Proving the ground-state spin of a seven-site cluster with 12 bonds as a site energy varies

The seven sites have one orbital each, and the 12 bonds are 1–2–…–7, 1–5, 1–7, 2–5, 2–7, 3–6 and 4–7. The Hamiltonian is H = −t Σ hᵢⱼ + U Σ nᵢ↑nᵢ↓ + V Σ (nᵢ − 1)(nⱼ − 1), where hᵢⱼ = Σσ (c†ᵢσ cⱼσ + h.c.) hops along a bond. Here t = 1, U = 8 and V = 3 on the bonds, so energies are in units of t.

Let H(λ) be this Hamiltonian with the energy of site 2 lowered by λ. E(S) is the finite model's lowest energy with four electrons and total spin S. Which spin is lowest at each point of 1 ≤ λ ≤ 3?

Lower bounds are rounded down, intervals where the spin is proved are rounded inwards, and those that contain a crossing outwards. Percentages come from the printed intervals.

Values on a grid prove nothing in between, but each E is a minimum of functions linear in λ, and so is concave. It therefore lies above the chord through any two lower bounds, between their points, and below the straight line ⟨H(λ)⟩ of any one trial state, whose slope is that state's occupation of the shifted sites, with a minus sign. The lower bounds below come from verified Cholesky factorizations (the numbers of multiplets are 196 for S = 0 and 210 for S = 1; 0.1 s in all), and the lines from the lowest state at each point, rounded upwards.

λ | E(0) ≥ | line above E(0) | E(1) ≥ | line above E(1) | other spins ≥
1 | −5.3537 | −4.9736 − 0.3799λ | −5.5216 | −5.1359 − 0.3856λ | −2.8522
1.8 | −5.7590 | −3.4773 − 1.2675λ | −5.8688 | −4.9966 − 0.4845λ | −3.5186
2 | −6.0157 | −3.4152 − 1.3002λ | −5.9684 | −4.9466 − 0.5108λ | −3.6951
3 | −7.3954 | −3.0227 − 1.4575λ | −7.2721 | −2.9208 − 1.4503λ | −4.6114

The lines above E(0) from λ = 2 and 3 meet at λ ≈ 2.4952, at a height of −6.6595. The nearest rival chord, under E(1), is at −6.6140 there and clears both ends too, so S = 0 on that whole interval. Between λ = 1.8 and 2, the chord under E(0) minus the line −4.9966 − 0.4845λ above E(1) goes from 0.1097 to −0.0501, which gives S = 1 from 1.8 up to 1.937. Between λ = 2 and 1.8, the chord under E(1) minus the line −3.4152 − 1.3002λ above E(0) goes from 0.0472 to −0.11324, which gives S = 0 from 2 down to 1.9412. The points were chosen one at a time, each near the middle of a long stretch that was still open. Using every interval's chords and the lines from its two ends, they decide this much:

point added | proved | share of the range left open
1 and 3 | S = 1 on (1, 1.26); S = 0 on (2.79, 3) | 77%
2 | S = 1 on (1, 1.68); S = 0 on (1.95, 3) | 14%
1.8 | S = 1 on (1, 1.9385); S = 0 on (1.9412, 3) | 0.14%

The triplet and the singlet cross somewhere in 1.9385 ≤ λ ≤ 1.9412. At λ = 2 their lines' slopes are −0.5108 and −1.3002, so raising λ favours the singlet.